Three electrons on a ring with a sideways force

Three electrons (ħ = m = 1) move in the continuum on a ring of circumference 4, with −2 ≤ x ≤ 2, in the potential v(x) = −0.2 cos(πx/2). They have the softened Coulomb repulsion w(r) = 0.5/√(r² + 0.25) along the chord r = (4/π)|sin(πΔx/4)|. E is the lowest doublet without flux. What does a flux Φ of half a quantum do?

Bounds, including those on w and one-electron levels, are rounded outwards (lower ones down, upper ones up). Gaps come from the printed numbers.

The lowest one-electron levels are:
Φ | orbital | free wavenumber | energy to first order in v | certified at least
0 | 1 | 0 | 0 + 0 | −0.017
0 | 2, 3 | ±(1/2)π | 1.234 + 0 ± 0 | 1.230, 1.247
0 | 4, 5 | ±π | 4.935 + 0 ± 0 | 4.935, 4.935
½ | 1, 2 | ±(1/4)π | 0.308 + 0 ± 0.100 | 0.204, 0.404
½ | 3, 4 | ±(3/4)π | 2.776 + 0 ± 0 | 2.777, 2.778
Dropping w gives E ≥ −2 × 0.017 + 1.230 = 1.196, and w ≥ w(4/π) ≥ 0.365 for each of three pairs raises that to 2.291.

A preliminary trial state gives E ≤ 2.77. Bazley's inequality w ≥ P[P(w + c)⁻¹P]⁻¹P − c holds for any projection P and shift c > 0. If P keeps the orbital products with energy under the cutoff 2.77 + 3c, all others stay at or above 2.77, and a finite matrix gives the bound. Projected singly, the pairs in the orbitals (1,1,2), even or odd under exchange, would trade means for harmonic means:
pair | number | ⟨w⟩ | 1/⟨1/(w + 1)⟩ − 1
(1,1) even | 1 | 0.575 | 0.550
(1,2) odd | 1.5 | 0.569 − 0.135 ≈ 0.434 | 0.429
(1,2) even | 0.5 | 0.569 + 0.135 ≈ 0.704 | 0.681
First order is about 1.196 + 0.575 + 1.5 × 0.434 + 0.5 × 0.704 ≈ 2.774. The cutoff 5.77 keeps ten doublets and gives 2.746.

Rayleigh–Ritz gives upper bounds, and gaps are relative to w's effect, 1.57.
c | cutoff | states | lower | upper | gap | time
1 | 5.77 | 10 | 2.746 | 2.769 | 1.5% | 30 ms
3 | 11.77 | 40 | 2.7616 | 2.7628 | 0.076% | 30 ms
7 | 23.77 | 120 | 2.762454 | 2.762540 | 0.0055% | 40 ms
15 | 47.77 | 338 | 2.7625148 | 2.7625223 | 0.00048% | 80 ms
So 2.7625148 ≤ E ≤ 2.7625223.

The same method encloses the other states.
state | bound without w | main orbitals and weight | lower | upper | minus E
lowest quartet at Φ = 0 | 2.460 | (1,2,3), over 99% | 3.8454565 | 3.8454625 | [1.0829342, 1.0829477]
lowest doublet at Φ = ½ | 0.812 | (1,1,2), over 99% | 2.3807094 | 2.3807168 | [−0.3818129, −0.3817980]
lowest quartet at Φ = ½ | 3.385 | (1,2,3), over 99% | 4.7699977 | 4.7700038 | [2.0074754, 2.0074890]
The flux lowers the ground state by between 0.3817980 and 0.3818129. The ground state is a doublet at both fluxes.

Other repulsions give:
w | ground state at Φ = 0 | at Φ = ½ | shift
0.05/√(r² + 0.25) | doublet [1.35663, 1.35664] | doublet [0.97128, 0.97129] | [−0.38536, −0.38534]
0.125/√(r² + 0.25) | doublet [1.59259, 1.59260] | doublet [1.20775, 1.20776] | [−0.38485, −0.38483]
0.25/√(r² + 0.25) | doublet [1.98435, 1.98436] | doublet [1.60044, 1.60045] | [−0.38392, −0.38390]
0.75/√(r² + 0.25) | doublet [3.53402, 3.53403] | doublet [3.15456, 3.15457] | [−0.37947, −0.37945]